Local energies of the spin-(1, ½) Ising chain with a field along x and a field along z

Each cell n ∈ ℤ has spins aₙ and bₙ of lengths 1 and ½ (ħ = 1), and

H = Σₙ [−aᶻₙbᶻₙ − bᶻₙaᶻₙ₊₁ − aˣₙ − bˣₙ − 0.5 (aᶻₙ + bᶻₙ)].

Bound the ground-state energy per cell, e, by Barta's inequality with Jastrow functions.

Bounds are rounded outwards (lower ones down, upper ones and ⟨H⟩ up), but a fraction's decimal after ≈ is rounded to the nearest. Gaps come from the printed bounds.

No off-diagonal element in the z basis is positive. The ground state is then nonnegative, so for any ψ > 0, e is an average of the local energy Hψ/ψ per cell over configurations, and at least its minimum. For spins of length s and z component m, put ψ = φ Π √binomial(2s, s + m). A step from m to m ± 1 then contributes s ∓ m in place of a square root. A pattern lists the sites in the order a₁, b₁, a₂, … and repeats. In patterns, +, 0 and − are m = 1, 0 and −1.

For φ = 1 the local energy is −3.25 on +↑, −0.75 on +↓, −1.75 on 0↑, −1.25 on 0↓, −2 on +↑+↓ and −2.5 on +↑0↑, and a search of all patterns finds nothing lower than −3.25.

For φ = Πₙ u^(aᶻₙ) v^(bᶻₙ) w^((aᶻₙ)²), lowering aᶻₙ multiplies φ by u⁻¹ w^(−2aᶻₙ + 1); lowering bᶻₙ, by v⁻¹ (with the values before the move).

pattern | local energy | at u = 3/2, v = 2, w = 3/2
+↑ | −1.75 − u⁻¹w⁻¹ − 0.5v⁻¹ | −2.4444
+↓ | 0.75 − u⁻¹w⁻¹ − 0.5v | −0.6944
0↑ | −0.25 − 0.5(u⁻¹w + v⁻¹ + uw) | −2.1250
0↓ | 0.25 − 0.5(u⁻¹w + v + uw) | −2.3750
−↓ | −0.25 − 0.5v − uw⁻¹ | −2.2500
0↓−↓ | −0.25(u⁻¹w + uw) − 0.5(v + uw⁻¹) | −2.3125

Each piece of the local energy depends on at most two consecutive spins, so a configuration is a path through overlapping words, and the lowest is a cycle. The table shows a few, including the lowest from a search of them all, the pattern +↑, so e ≥ −22/9 ≈ −2.4444.

For φ = Πₙ u^(aᶻₙ) v^(bᶻₙ) w^((aᶻₙ)²) t^(2 (aᶻₙbᶻₙ + bᶻₙaᶻₙ₊₁)), lowering aᶻₙ multiplies φ by u⁻¹ w^(−2aᶻₙ + 1) t^(−2bᶻₙ₋₁ − 2bᶻₙ); lowering bᶻₙ, by v⁻¹ t^(−2aᶻₙ − 2aᶻₙ₊₁).

pattern | local energy | at u = 2, v = 9/4, w = 10/9, t = 7/6
+↑ | −1.75 − u⁻¹w⁻¹t⁻² − 0.5v⁻¹t⁻⁴ | −2.2006
+↓ | 0.75 − u⁻¹w⁻¹t² − 0.5vt⁴ | −1.9467
0↑ | −0.25 − 0.5(u⁻¹wt⁻² + v⁻¹ + uwt²) | −2.1886
0↓ | 0.25 − 0.5(u⁻¹wt² + v + uwt⁻²) | −2.0694
−↓ | −0.25 − 0.5vt⁻⁴ − uw⁻¹t⁻² | −2.1797
+↑0↑ | −1 − 0.5(u⁻¹w⁻¹t⁻² + v⁻¹t⁻²) − 0.25(u⁻¹wt⁻² + uwt²) | −2.1868

With words of three spins, the search finds no cycle below the pattern +↑, so e ≥ −2.2006.

A matrix-product state of bond dimension 4 gives e ≤ −2.168531. Each row below optimizes one factor for every product of z components of its type. Distances count places in the order above. The factors printed above were simplified, so a row of the same type can do better. A gap is the distance to −2.168531 as a fraction of |e| ≈ 2.168531.

products | factors | e ≥ | gap | some lowest patterns | ⟨H⟩ in ψ | time
one site | 3 | −2.398 | 11% | +↑, 0↓, −↓ | −1.934 | 0.01 s
pairs, distance ≤ 1 | 5 | −2.186 | 0.81% | +↑, +↓, 0↑ | −2.1655 | 0.01 s
pairs, distance ≤ 2 | 7 | −2.179 | 0.48% | +↑, 0↑, −↓ | −2.1660 | 0.04 s
pairs, distance ≤ 3 | 9 | −2.1780 | 0.44% | +↑, −↓, +↑+↓ | −2.1663 | 0.03 s
pairs, distance ≤ 4 | 11 | −2.1774 | 0.41% | +↑, 0↑, −↓ | −2.1663 | 0.1 s
pairs, distance ≤ 5 | 13 | −2.1774 | 0.41% | +↑, 0↑, −↓ | not computed | 0.8 s
degree ≤ 4, distance ≤ 1 | 7 | −2.1785 | 0.46% | +↑, +↓, 0↑ | −2.16761 | 0.01 s
degree ≤ 4, distance ≤ 2 | 17 | −2.16894 | 0.019% | +↑, 0↑, 0↓ | −2.16852 | 0.1 s

So local energies and that state give −2.16894 ≤ e ≤ −2.168531. The lower bound comes from the optimized factors of the row “degree ≤ 4, distance ≤ 2”, by a separate certificate that is not printed. For comparison, locally translation-invariant density matrices on five spins give e ≥ −2.168537 (0.2 s). Altogether, with those density matrices, −2.168537 ≤ e ≤ −2.168531.